Rydberg blockade on a king's graph with vacancies (21 atoms), at detuning Δ = 2

21 atoms sit on a square grid of spacing 1 (dots are empty):
  1  2  3  4  5
  6  7  8  9  .
 10 11 12 13 14
  .  . 15 16 17
 18 19 20  . 21
A radius of 1.6 blockades 50 pairs. No such pair may be doubly excited. In units of half the Rabi frequency, H = −Σ σˣᵢ − Δk on the allowed configurations, where k counts excited atoms and Δ = 2. Bound the lowest energy E₀.

Bounds, including those on Hψ/ψ, ⟨k⟩ and the cliques' levels, are rounded outwards (lower ones down, upper ones up). Widths come from the printed bounds.

Keeping the blockade only inside the cliques {1,2,6,7}, {3,4,8,9}, {5}, {10}, {11,12}, {13,14,16,17}, {15,19,20}, {18}, {21} enlarges the space, which can only lower the energy. Each clique is then a superatom whose drive grows as √size, with lowest level −(2 + √(4 + 4×4))/2 > −3.237, −(2 + √(4 + 4×3))/2 = −3, −(2 + √(4 + 4×2))/2 > −2.733 and −(2 + √(4 + 4×1))/2 > −2.415, so E₀ ≥ −3×3.237 − 3 − 2.733 − 4×2.415 = −25.104.

Off-diagonal elements are ≤ 0, so E₀ ≥ min Hψ/ψ for any ψ > 0 (Barta). The N(k) configurations with k excitations leave at most F(k) atoms free to be excited. Take ψ = 1.19ᵏ. Then Hψ/ψ (last column) is lowest for an excited set that leaves the most free:
k | N | such a set | its free atoms | F | −k/1.19 − 2k − 1.19F ≥
0 | 1 | {} | {1…21} | 21 | −24.99
1 | 21 | {18} | {1…17,20,21} | 19 | −25.46
2 | 160 | {5,18} | {1,2,3,6,7,8,10…17,20,21} | 16 | −24.73
3 | 574 | {18,20,21} | {1…14} | 14 | −25.19
4 | 1053 | {5,14,18,21} | {1,2,3,6,7,8,10,11,12,15,20} | 11 | −24.46
5 | 1015 | {5,14,18,20,21} | {1,2,3,6,7,8,10,11,12} | 9 | −24.92
6 | 530 | {1,3,5,10,14,21} | {12,15,18,19,20} | 5 | −23
7 | 151 | {1,3,5,10,12,14,21} | {18,19,20} | 3 | −23.46
8 | 21 | {1,3,5,10,12,14,18,20} | {21} | 1 | −23.92
9 | 1 | {1,3,5,10,12,14,18,20,21} | {} | 0 | −25.57
So this ψ gives E₀ ≥ −25.57. From above, ψ = 3.4ᵏ weights the rows by N×11.56ᵏ, mostly k = 5 (1.3%), k = 6 (7.9%), k = 7 (26.0%), k = 8 (41.7%) and k = 9 (23.0%). The unrounded weights give ⟨k⟩ ≥ 7.768, so E₀ ≤ −(2 + 2/3.4)⟨k⟩ ≤ −20.10.

Now let ψ be any function of k. Barta gives E₀ ≥ −23.78 if every ratio r(k) = ψ(k+1)/ψ(k) has F(k)r(k) ≤ 23.78 − 2k − k/r(k−1). Rounding each down:
  r(0) = 23.78/21 → 1.132
  r(1) = (23.78 − 2 − 1/1.132)/19 → 1.099
  r(2) = (23.78 − 4 − 2/1.099)/16 → 1.122
  r(3) = (23.78 − 6 − 3/1.122)/14 → 1.079
  r(4) = (23.78 − 8 − 4/1.079)/11 → 1.097
  r(5) = (23.78 − 10 − 5/1.097)/9 → 1.024
  r(6) = (23.78 − 12 − 6/1.024)/5 → 1.184
  r(7) = (23.78 − 14 − 7/1.184)/3 → 1.289
  r(8) = (23.78 − 16 − 8/1.289)/1 → 1.573
and finally 23.78 − 18 − 9/1.573 ≈ 0.058 ≥ 0. This is a tridiagonal eigenproblem with squared off-diagonals (k+1)F(k) = 21, 38, 48, 56, 55, 54, 35, 24, 9. Rayleigh's upper bound replaces F(k) by its mean (k+1)N(k+1)/N(k), giving 21, 2²×160/21 ≈ 30.5, 3²×574/160 ≈ 32.3, 4²×1053/574 ≈ 29.4, 5²×1015/1053 ≈ 24.1, 6²×530/1015 ≈ 18.8, 7²×151/530 ≈ 14.0, 8²×21/151 ≈ 8.90, 9²×1/21 ≈ 3.86.

Barta's and Rayleigh's bounds, each optimized separately, with parameters counted after symmetry and widths relative to the 3.8074 that driving provably gains below −18:
  ψ(k), from the two tridiagonal eigenvalues (9 parameters): [−23.7755, −20.1674], 95%
  a factor per excited atom (21 parameters, 0.2 s): [−22.6513, −21.8029], 22%
  × a function of k (29 parameters, 0.4 s): [−22.1655, −21.8039], 9.5%
  × a factor per free atom (45 parameters, 3 s): [−21.8382, −21.8072], 0.81%
  × pair factors at distance 2 in the blockade graph (104 parameters, 25 s): [−21.8184, −21.8073], 0.29%
  eigenvector (all 3527 configurations): [−21.8075, −21.8074]

Eigenvectors also give E₀ ≥ −19.9529 at Δ = 1.75 and −23.7259 at 2.25. By concavity in Δ, the ground state's ⟨k⟩ lies between 4(21.8074 − 19.9529) = 7.418 and 4(23.7259 − 21.8074) = 7.674.